CO₂²⁰⁺ as a symmetric line: a lower bound from the local energy of a Jastrow function, built term by term from a shortlist

Two electrons move around these fixed nuclei, with positions (x, y, z) in bohr:
  1: charge 6 at (0, 0, 0)
  2: charge 8 at (0, 0, 0.16)
  3: charge 8 at (0, 0, −0.16)
E is the ground-state energy. In atomic units, without the constant repulsion between the nuclei, H = −∇²/2 + V, where ∇ acts on the coordinates of both electrons, u is the distance between them, and V is 1/u plus the sum over electrons and nuclei of −(charge)/(distance). Write Δ for ∇².
A variational calculation with many Gaussians gives −208.969, a little above E (computed). The task is to prove a lower bound without a basis set.

Terms that are alike share a coefficient, and are written as sums:
  Σ is over all the nuclei
  Σ_A is over nucleus 1
  Σ_B is over nuclei 2 and 3
  Σ_K is over the pairs (1, 2) and (1, 3), 0.16 apart
  Σ_T is over the triple (1, 2, 3)
Inside a sum, a, b and d are an electron's distances from the first, second and third nucleus. So |∇a| = 1 and Δa = 2/a, and c = ∇a·∇b is the cosine of the angle between the directions to the two nuclei. Also r² = x² + y² + z². A term for one electron stands for its sum over both.
Terms for both electrons depend on u and, inside a sum, on the electrons' distances a₁ and a₂ from the nucleus, on Hylleraas's coordinates s = a₁ + a₂ and t = a₁ − a₂, and on the scalar product h of their positions measured from it. In those terms p = a₁a₂, and c is instead h/p, the cosine of the angle between the electrons. Then
  |∇s|² = 2, |∇t|² = 2, |∇u|² = 2, |∇h|² = (s² + t²)/2, ∇s·∇t = 0, ∇s·∇u = s(1 − c)/u, ∇s·∇h = sc, ∇t·∇u = t(1 + c)/u, ∇t·∇h = −tc, ∇u·∇h = −u, Δs = 2s/p, Δt = −2t/p, Δu = 4/u, Δh = 0.
They may also use g = Σ(1/(0.01 + a²)), with a subscript for the electron.

The local energy of φ = exp(−S) is
  W = Hφ/φ = V + ΔS/2 − |∇S|²/2.
For any state ψ, integration by parts gives ⟨ψ|H − W|ψ⟩ = ∫|∇ψ − ψ∇φ/φ|²/2 ≥ 0, so E ≥ inf W (Barta's inequality). Here S must be finite inside the region. It may have cusps, but no kink across a surface, which would add a delta function to W. W is concave in the coefficients of S, so optimizing them is a convex problem with one constraint for each configuration, and only a few constraints are active. Adding a multiple of f to S changes W at the rate Δf/2 − ∇S·∇f. It can raise the best bound by at most its coefficient times the sum of these rates, weighted by the active constraints' Lagrange multipliers. Limits are for ε → 0⁺. Where W diverges, the constraint is that its leading coefficient is not negative, and the rates are those of that coefficient. The rates use the printed coefficients. Multipliers and optimized values are only computed. The multipliers add up to 1, apart from those where W diverges, and negligible ones are left out. “Proved” means that W ≥ the bound was verified for all configurations by interval arithmetic on boxes, with 1/r as a coordinate far away, and with each pole bounded through its coefficient. In six dimensions that is costly, so only the last S is proved. To keep it affordable, the optimization holds the coefficient of each pole at a nucleus above 0.096, and that of 1/u above 0.15. The proved bound is rounded down, and the gaps and the final percentage come from the printed energies.

Start with S = α Σ_A(a) + β Σ_B(a), a product of orbitals on all the nuclei. W's poles at the nuclei must not be negative, so α ≥ 6 and β ≥ 8. But far away all the ∇a are parallel, so |∇S|² tends to at least 968, and the best bound is only −484. S needs each cusp only near its own nucleus.

The first new term comes from a scan of logarithms and reciprocals of sums over the nuclei, with constants sized from the charges and the variational calculation. Every candidate in turn is added, with all the coefficients roughly optimized, and one is picked by how much of the gap to the computed E it closes, with a penalty for its length. The other candidates shown are sampled afterwards, favouring those that gain, but leaving out any that beat it or nearly tie.

Round 1. About 70 candidates are tried for a term γf, including these:
  f = ln(Σ(exp(−15a))), for which, with m for the sum, ∇m = Σ((−15 exp(−15a))∇a), Δm = Σ((225 − 30/a) exp(−15a)) and Δf = Δm/m − |∇m|²/m².
  f = ln(Σ(1/(0.5 + a)²)), for which, with m for the sum, ∇m = Σ((−2/(0.5 + a)³)∇a), Δm = Σ(6/(0.5 + a)⁴ − 4/(a(0.5 + a)³)) and Δf = Δm/m − |∇m|²/m².
  f = ln(Σ(exp(−8a))), for which, with m for the sum, ∇m = Σ((−8 exp(−8a))∇a), Δm = Σ((64 − 16/a) exp(−8a)) and Δf = Δm/m − |∇m|²/m².
With all the coefficients optimized again:
  f | best γ | bound
  ln(Σ(exp(−15a))) | −0.44 | −224
  ln(Σ(1/(0.5 + a)²)) | −5.0 | −232
  ln(Σ(exp(−8a))) | −1.1 | −215
Keep ln(Σ(exp(−8a))), so that S = α Σ_A(a) + β Σ_B(a) + γ ln(Σ(exp(−8a))).
Refined further, the optimum has γ ≈ −1.13, β ≈ 1.81 and α ≈ 0.291, and before rounding gives inf W ≈ −215.2 (computed), which leaves a gap of 6.2 to the computed E.
At the optimum, the active constraints are:
  (1) electron 1 at (−0.007, 0, 0.23), 0.070 from nucleus 2; electron 2 at (0.064, 0, −0.033), 0.072 from nucleus 1; u ≈ 0.27: multiplier 0.51
  (2) electron 1 at (0.095, 0, −0.035), 0.10 from nucleus 1; electron 2 at (−0.095, 0, 0.035), 0.10 from nucleus 1; u ≈ 0.20: multiplier 0.49

Later terms often gain nothing until others are there, so a larger search, which is not shown, first makes a shortlist. From about 230 simple terms, sized in the same way, it adds many to S, picking each to reduce the mean square of W's shortfall below a goal near the computed E. It then drops the least useful of them until eight are left, and repeats the adding and dropping twice more.
The later rounds go back to the S of round 1, and only decide in what order to add these terms, and when to stop. Each optimizes roughly with every unused one, then fully with the three that look best, and keeps the best of those. Their pairs are tried too, and the best pair is kept instead if it does clearly better and none of the three gains much alone. Only then are the pairs shown, without near-ties. A few other terms are drawn at random for comparison. They are never kept, and are left out if they nearly tie with the best of the three, or beat it.

Round 2. The shortlist has eight candidates for a term δf, and these look best:
  f = Σ_A(h/(0.2 + s)), Δf = Σ_A(−2hs/(p(0.2 + s)²) − 2sc/(0.2 + s)² + 4h/(0.2 + s)³).
  f = ln(Σ(a)), for which, with m for the sum, ∇m = Σ((1)∇a), Δm = Σ(2/a) and Δf = Δm/m − |∇m|²/m².
  f = u/(0.3 + u), Δf = 4/(u(0.3 + u)) − 8/(0.3 + u)² + 4u/(0.3 + u)³.
Others, for comparison:
  f = Σ_A(t²/(0.2 + u)), Δf = Σ_A(4/(0.2 + u) − 4t²/(p(0.2 + u)) − 4t²(2 + c)/(u(0.2 + u)²) + 4t²/(0.2 + u)³).
  f = ln(Σ(1/(0.2 + a))), for which, with m for the sum, ∇m = Σ((−1/(0.2 + a)²)∇a), Δm = Σ(2/(0.2 + a)³ − 2/(a(0.2 + a)²)) and Δf = Δm/m − |∇m|²/m².
With all the coefficients optimized again:
  f | rates at (1), (2) | weighted sum | best δ | bound
  Σ_A(h/(0.2 + s)) | 2.2, 5.4 | 3.8 | 0.31 | −214.3
  ln(Σ(a)) | −14, −6.2 | −10 | −0.12 | −214.4
  u/(0.3 + u) | −11, −14 | −12 | −0.13 | −213.7
  Σ_A(t²/(0.2 + u)) | −4.79, 4.97 | −0.0076 | no gain (meaning under about 1% of what is left to gain)
  ln(Σ(1/(0.2 + a))) | 5.2, 6.3 | 5.7 | 0.33 | −213.8
Keep u/(0.3 + u), so that S = α Σ_A(a) + β Σ_B(a) + γ ln(Σ(exp(−8a))) + δu/(0.3 + u).
Refined further, the optimum has δ ≈ −0.128, γ ≈ −1.14, β ≈ 1.8 and α ≈ 0.273, and before rounding gives inf W ≈ −213.7 (computed), which leaves a gap of 4.7.
At the optimum, the active constraints are:
  (1) electron 1 at (0.09, 0, −0.05), 0.10 from nucleus 1; electron 2 at (−0.09, 0, 0.05), 0.10 from nucleus 1; u ≈ 0.21: multiplier 0.45
  (2) electron 1 at (0.005, 0, 0.237), 0.077 from nucleus 2; electron 2 at (0.068, 0, −0.035), 0.076 from nucleus 1; u ≈ 0.28: multiplier 0.31
  (3) electron 1 at (0.066, 0, −0.034), 0.074 from nucleus 1; electron 2 at (0.005, 0, 0.236), 0.076 from nucleus 2; u ≈ 0.28: multiplier 0.24
  (4) electron 1 at (0.06, 0, 0.01), 0.061 from nucleus 1; electron 2 at (0.06 + 0.8ε, −0.5ε, 0.01 + 0.3ε), 0.061 from nucleus 1; u → 0: εW → 6.73δ + 1.01 (to three digits), multiplier 1.7

Round 3. The shortlist has seven candidates for a term ηf, and these look best:
  f = Σ_T(ln(a² + b² + d²)).
  f = Σ_K((a − b)³), Δf = Σ_K(−6a²/b + 30a + 6b²/a − 30b − 12ac + 12bc).
  f = ln(Σ(a)).
Another, for comparison:
  f = Σ_A(1/(0.003 + a²)), Δf = Σ_A(8a²/(0.003 + a²)³ − 6/(0.003 + a²)²).
With all the coefficients optimized again:
  f | rates at (1), (2), (3), (4) | weighted sum | best η | bound
  Σ_T(ln(a² + b² + d²)) | 42, −4.7, −1.0, 0 | 17 | 0.011 | −213.5
  Σ_K((a − b)³) | −0.53, −0.89, −0.90, 0 | −0.73 | −0.60 | −213.4
  ln(Σ(a)) | 0.064, −18, −16, 0 | −9.4 | −0.10 | −213.2
  Σ_A(1/(0.003 + a²)) | 19000, 12000, 12000, 0 | 15000 | 0.000044 | −213.3
Some pairs, as ηf + ζg:
  f | g | best η, ζ | bound
  ln(Σ(a)) | Σ_T(ln(a² + b² + d²)) | −0.15, 0.055 | −212.5
  Σ_K((a − b)³) | Σ_T(ln(a² + b² + d²)) | −1.6, −0.023 | −213.3
  ln(Σ(a)) | Σ_K((a − b)³) | −0.081, −1.4 | −212.9
Keep ln(Σ(a)) and Σ_T(ln(a² + b² + d²)), so that S = α Σ_A(a) + β Σ_B(a) + γ ln(Σ(exp(−8a))) + δu/(0.3 + u) + η ln(Σ(a)) + ζ Σ_T(ln(a² + b² + d²)).
Refined further, the optimum has ζ ≈ 0.0518, η ≈ −0.149, δ ≈ −0.128, γ ≈ −1.18, β ≈ 1.71 and α ≈ 0.484, and before rounding gives inf W ≈ −212.5 (computed), which leaves a gap of 3.5.
At the optimum, the active constraints are:
  (1) electron 1 at (0, 0, −0.07), 0.070 from nucleus 1; electron 2 at (0, 0, 0.25), 0.090 from nucleus 2; u ≈ 0.32: multiplier 0.36
  (2) electron 1 at (0.092, 0, 0.093), 0.11 from nucleus 2; electron 2 at (0.092, 0, −0.094), 0.11 from nucleus 3; u ≈ 0.19: multiplier 0.36
  (3) electron 1 at (0, 0, 0.25), 0.090 from nucleus 2; electron 2 at (0.09, 0, −0.08), 0.12 from nuclei 1 and 3; u ≈ 0.34: multiplier 0.19
  (4) electron 1 at (−0.12, 0, 0.08), 0.14 from nuclei 1 and 2; electron 2 at (0.12, 0, −0.08), 0.14 from nuclei 1 and 3; u ≈ 0.29: multiplier 0.09
  (5) electron 1 at (ε, 0, 0), on nucleus 1; electron 2 at (0.15, 0, 0.15), 0.15 from nucleus 2; u ≈ 0.21: εW → α − 5.14γ + 3.12η − 6 (to three digits), multiplier 0.87
  (6) electron 1 at (0.11, 0, 0.06), 0.13 from nucleus 1; electron 2 at (0.11 − 0.1ε, 0.1ε, 0.06 + ε), 0.13 from nucleus 1; u → 0: εW → 6.6δ + 0.99 (to three digits), multiplier 0.81

Round 4. The shortlist has five candidates for a term κf, and these look best:
  f = Σ_B(t²/(0.2 + u)²), Δf = Σ_B(4/(0.2 + u)² − 4t²/(p(0.2 + u)²) − 8t²(2 + c)/(u(0.2 + u)³) + 12t²/(0.2 + u)⁴).
  f = z²/(0.03 + r²), Δf = 2/(0.03 + r²) − 14z²/(0.03 + r²)² + 8r²z²/(0.03 + r²)³.
  f = Σ_A(h/(0.2 + s)).
Others, for comparison:
  f = Σ(u²/(0.1 + s)²), Δf = Σ(12/(0.1 + s)² − 8s(1 − c)/(0.1 + s)³ − 4su²/(p(0.1 + s)³) + 12u²/(0.1 + s)⁴).
  f = (g₁ − g₂)²/(0.3 + u).
  f = Σ_B(u³/(0.1 + s)³), Δf = Σ_B(24u/(0.1 + s)³ − 18su(1 − c)/(0.1 + s)⁴ − 6su³/(p(0.1 + s)⁴) + 24u³/(0.1 + s)⁵).
With all the coefficients optimized again:
  f | rates at (1), (2), (3), (4), (5), (6) | weighted sum | best κ | bound
  Σ_B(t²/(0.2 + u)²) | −30, −22, −0.038, 17, 0, 0 | −17 | −0.047 | −212.2
  z²/(0.03 + r²) | −48, −2.0, −40, 13, 0, 0 | −24 | −0.052 | −211.9
  Σ_A(h/(0.2 + s)) | 3.9, −2.6, 2.7, 5.8, 0, 0 | 1.5 | 0.16 | −212.4
  Σ(u²/(0.1 + s)²) | −89, 62, −52, −71, −3.0, 0 | −29 | −0.0073 | −212.4
  (g₁ − g₂)²/(0.3 + u) | −2500000, 1640000, 1200000, 1010000, 0, 0 | 9300 | no gain
  Σ_B(u³/(0.1 + s)³) | −42, 33, −36, −22, 0, 0 | −12 | −0.013 | −212.4
Keep z²/(0.03 + r²), so that S = α Σ_A(a) + β Σ_B(a) + γ ln(Σ(exp(−8a))) + δu/(0.3 + u) + η ln(Σ(a)) + ζ Σ_T(ln(a² + b² + d²)) + κz²/(0.03 + r²).
Refined further, the optimum has κ ≈ −0.0511, ζ ≈ 0.0331, η ≈ −0.179, δ ≈ −0.128, γ ≈ −1.12, β ≈ 1.87 and α ≈ 0.908, and before rounding gives inf W ≈ −211.88 (computed), which leaves a gap of 2.9.
At the optimum, the active constraints are:
  (1) electron 1 at (−0.14, 0, 0), 0.14 from nucleus 1; electron 2 at (0.14, 0, 0), 0.14 from nucleus 1; u ≈ 0.28: multiplier 0.53
  (2) electron 1 at (0, 0, 0.06), 0.060 from nucleus 1; electron 2 at (0, 0, −0.23), 0.070 from nucleus 3; u ≈ 0.29: multiplier 0.43
  (3) electron 1 at (0, 0, 0.07), 0.070 from nucleus 1; electron 2 at (0, 0, −0.07), 0.070 from nucleus 1; u ≈ 0.14: multiplier 0.04
  (4) electron 1 at (0.07, 0, 0), 0.070 from nucleus 1; electron 2 at (0.07 + 0.9ε, −0.4ε, 0.3ε), 0.070 from nucleus 1; u → 0: εW → 6.48δ + 0.971 (to three digits), multiplier 1.9
  (5) electron 1 at (ε, 0, 0.16), on nucleus 2; electron 2 at (0.13, 0, −0.04), 0.14 from nucleus 1; u ≈ 0.24: εW → β − 5.9γ + 2.08η − 8 (to three digits), multiplier 0.62
  (6) electron 1 at (ε, 0, 0), on nucleus 1; electron 2 at (0.15, 0, 0.15), 0.15 from nucleus 2; u ≈ 0.21: εW → α − 5.14γ + 3.12η − 6 (to three digits), multiplier 0.29

Round 5. The shortlist has four candidates for a term νf, and these look best:
  f = Σ_A(h/(0.2 + s)).
  f = Σ_K((a − b)³).
  f = Σ_B(t²/(0.2 + u)²).
With all the coefficients optimized again:
  f | rates at (1), (2), (3), (4), (5), (6) | weighted sum | best ν | bound
  Σ_A(h/(0.2 + s)) | 6.3, 4.2, 2.9, 0, 0, 0 | 5.3 | 0.092 | −211.43
  Σ_K((a − b)³) | −0.66, −0.17, 1.0, 0, −0.077, 0.15 | −0.39 | −3.6 | −210.90
  Σ_B(t²/(0.2 + u)²) | 17, −32, −78, 0, −2.5, 0 | −9.4 | −0.045 | −211.64
Keep Σ_K((a − b)³), so that S = α Σ_A(a) + β Σ_B(a) + γ ln(Σ(exp(−8a))) + δu/(0.3 + u) + η ln(Σ(a)) + ζ Σ_T(ln(a² + b² + d²)) + κz²/(0.03 + r²) + ν Σ_K((a − b)³).
Refined further, the optimum has ν ≈ −3.68, κ ≈ −0.101, ζ ≈ −0.0432, η ≈ −0.117, δ ≈ −0.128, γ ≈ −1.03, β ≈ 1.98 and α ≈ 1.74, and before rounding gives inf W ≈ −210.9 (computed), which leaves a gap of 1.9.
At the optimum, the active constraints are:
  (1) electron 1 at (−0.09, 0, 0), 0.090 from nucleus 1; electron 2 at (0.26, 0, 0), 0.26 from nucleus 1; u ≈ 0.35: multiplier 0.5
  (2) electron 1 at (0.036, 0, 0.206), 0.058 from nucleus 2; electron 2 at (0.063, 0, −0.072), 0.096 from nucleus 1; u ≈ 0.28: multiplier 0.32
  (3) electron 1 at (0.046, 0, −0.101), 0.075 from nucleus 3; electron 2 at (0.046, 0, 0.101), 0.075 from nucleus 2; u ≈ 0.20: multiplier 0.18
  (4) electron 1 at (ε, 0, 0), on nucleus 1; electron 2 at (0.15, 0, 0.15), 0.15 from nucleus 2; u ≈ 0.21: εW → α − 5.14γ + 3.12η + 0.154ν − 6 (to three digits), multiplier 1.7
  (5) electron 1 at (0.07, 0, 0), 0.070 from nucleus 1; electron 2 at (0.07 + 0.1ε, −0.9ε, −0.4ε), 0.070 from nucleus 1; u → 0: εW → 6.73δ + 1.01 (to three digits), multiplier 1.2
  (6) electron 1 at (ε, 0, 0.16), on nucleus 2; electron 2 at (0.19, 0, −0.14), 0.19 from nucleus 3; u ≈ 0.36: εW → β − 5.9γ + 2.08η − 0.0768ν − 8 (to three digits), multiplier 0.07

Round 6. The shortlist has three candidates for a term τf:
  f = Σ_B(t²/(0.2 + u)²).
  f = Σ_A(h/(0.2 + s)).
  f = Σ_K(1/(0.003 + ab)), Δf = Σ_K(−2a/(b(0.003 + ab)²) − 2b/(a(0.003 + ab)²) − 2c/(0.003 + ab)² + 2a²/(0.003 + ab)³ + 2b²/(0.003 + ab)³ + 4abc/(0.003 + ab)³).
With all the coefficients optimized again:
  f | rates at (1), (2), (3), (4), (5), (6) | weighted sum | best τ | bound
  Σ_B(t²/(0.2 + u)²) | 5.6, −21, −60, 0, 0, −2.3 | −15 | −0.029 | −210.65
  Σ_A(h/(0.2 + s)) | 6.6, 1.6, 0.44, 0, 0, 0 | 3.9 | 0.023 | −210.85
  Σ_K(1/(0.003 + ab)) | 12000, 19000, −330, −36000, 0, −18000 | −50000 | −0.0000052 | −210.68
Keep Σ_B(t²/(0.2 + u)²), so that S = α Σ_A(a) + β Σ_B(a) + γ ln(Σ(exp(−8a))) + δu/(0.3 + u) + η ln(Σ(a)) + ζ Σ_T(ln(a² + b² + d²)) + κz²/(0.03 + r²) + ν Σ_K((a − b)³) + τ Σ_B(t²/(0.2 + u)²).
Refined further, the optimum has τ ≈ −0.0285, ν ≈ −3.99, κ ≈ −0.0965, ζ ≈ −0.0522, η ≈ −0.126, δ ≈ −0.128, γ ≈ −1.03, β ≈ 1.99 and α ≈ 1.82, and before rounding gives inf W ≈ −210.65 (computed), which leaves a gap of 1.7.
At the optimum, the active constraints with the largest multipliers, apart from those where W diverges, are:
  (1) electron 1 at (0.084, 0, 0), 0.084 from nucleus 1; electron 2 at (−0.272, 0, 0), 0.27 from nucleus 1; u ≈ 0.36: multiplier 0.43
  (2) electron 1 at (−0.067, 0, 0.093), 0.095 from nucleus 2; electron 2 at (0.067, 0, −0.093), 0.095 from nucleus 3; u ≈ 0.23: multiplier 0.38
  (3) electron 1 at (−0.04, 0, 0.22), 0.072 from nucleus 2; electron 2 at (0.04, 0, −0.22), 0.072 from nucleus 3; u ≈ 0.45: multiplier 0.11
  (4) electron 1 at (−0.07, 0, 0.21), 0.086 from nucleus 2; electron 2 at (0.06, 0, −0.08), 0.10 from nuclei 1 and 3; u ≈ 0.32: multiplier 0.08

Round 7. The shortlist has two candidates for a term ξf:
  f = Σ_A(h/(0.2 + s)).
  f = Σ_K(1/(0.003 + ab)).
Another, for comparison:
  f = Σ_A(t²/(0.5 + s + u)), Δf = Σ_A(4/(0.5 + s + u) − 4t²/(p(0.5 + s + u)) − 4t²(2 + c)/(u(0.5 + s + u)²) − 2st²/(p(0.5 + s + u)²) + 4st²(1 − c)/(u(0.5 + s + u)³) + 8t²/(0.5 + s + u)³).
With all the coefficients optimized again:
  f | best ξ | bound
  Σ_A(h/(0.2 + s)) | 0.13 | −210.18
  Σ_K(1/(0.003 + ab)) | −0.0000050 | −210.31
  Σ_A(t²/(0.5 + s + u)) | no gain
Keep Σ_A(h/(0.2 + s)), so that S = α Σ_A(a) + β Σ_B(a) + γ ln(Σ(exp(−8a))) + δu/(0.3 + u) + η ln(Σ(a)) + ζ Σ_T(ln(a² + b² + d²)) + κz²/(0.03 + r²) + ν Σ_K((a − b)³) + τ Σ_B(t²/(0.2 + u)²) + ξ Σ_A(h/(0.2 + s)).
Refined further, the optimum has ξ ≈ 0.134, τ ≈ −0.0419, ν ≈ −3.87, κ ≈ −0.0899, ζ ≈ −0.0465, η ≈ −0.146, δ ≈ −0.128, γ ≈ −1.04, β ≈ 1.97 and α ≈ 1.81, and before rounding gives inf W ≈ −210.18 (computed), which leaves a gap of 1.2.
At the optimum, the active constraints with the largest multipliers, apart from those where W diverges, are:
  (1) electron 1 at (−0.06, 0, 0.092), 0.091 from nucleus 2; electron 2 at (0.06, 0.001, −0.092), 0.091 from nucleus 3; u ≈ 0.22: multiplier 0.24
  (2) electron 1 at (0.1, 0, 0.2), 0.11 from nucleus 2; electron 2 at (0.15, 0, −0.13), 0.15 from nucleus 3; u ≈ 0.33: multiplier 0.23
  (3) electron 1 at (0.034, 0.067, 0), 0.075 from nucleus 1; electron 2 at (0.3, 0, 0.001), 0.30 from nucleus 1; u ≈ 0.27: multiplier 0.2
  (4) electron 1 at (0.07, 0.003, −0.083), 0.10 from nucleus 3; electron 2 at (0.082, 0, 0.227), 0.11 from nucleus 2; u ≈ 0.31: multiplier 0.17

Round 8. The shortlist has one candidate for a term θf:
  f = Σ_K(1/(0.003 + ab)).
Others, for comparison:
  f = Σ_A(1/(0.003 + a²)).
  f = Σ_K((a − b)⁴), Δf = Σ_K(8(a − b)³/a − 8(a − b)³/b + 24(1 − c)(a − b)²).
With all the coefficients optimized again:
  f | best θ | bound
  Σ_K(1/(0.003 + ab)) | −0.0000040 | −209.95
  Σ_A(1/(0.003 + a²)) | 0.000014 | −210.07
  Σ_K((a − b)⁴) | −2.5 | −210.11
Keep Σ_K(1/(0.003 + ab)), so that S = α Σ_A(a) + β Σ_B(a) + γ ln(Σ(exp(−8a))) + δu/(0.3 + u) + η ln(Σ(a)) + ζ Σ_T(ln(a² + b² + d²)) + κz²/(0.03 + r²) + ν Σ_K((a − b)³) + τ Σ_B(t²/(0.2 + u)²) + ξ Σ_A(h/(0.2 + s)) + θ Σ_K(1/(0.003 + ab)).
Refined further, the optimum has θ ≈ −0.00000408, ξ ≈ 0.0943, τ ≈ −0.0399, ν ≈ −3.9, κ ≈ −0.102, ζ ≈ −0.0303, η ≈ −0.161, δ ≈ −0.128, γ ≈ −1.03, β ≈ 2 and α ≈ 1.78, and before rounding gives inf W ≈ −209.96 (computed), which leaves a gap of 0.99.

With the coefficients rounded one at a time, optimizing the rest again, and with room left for the interval arithmetic,
  S = 1.804 Σ_A(a) + 2.01 Σ_B(a) − 1.024 ln(Σ(exp(−8a))) − 0.127u/(0.3 + u) − 0.16 ln(Σ(a)) − 0.033 Σ_T(ln(a² + b² + d²)) − 0.103z²/(0.03 + r²) − 4 Σ_K((a − b)³) − 0.04 Σ_B(t²/(0.2 + u)²) + 0.1 Σ_A(h/(0.2 + s)) − 0.000004 Σ_K(1/(0.003 + ab))
is proved to give E ≥ −210.05. Without the electrons' repulsion the energy would be −214.85 (computed), so the bound recovers about 82% of what the repulsion adds.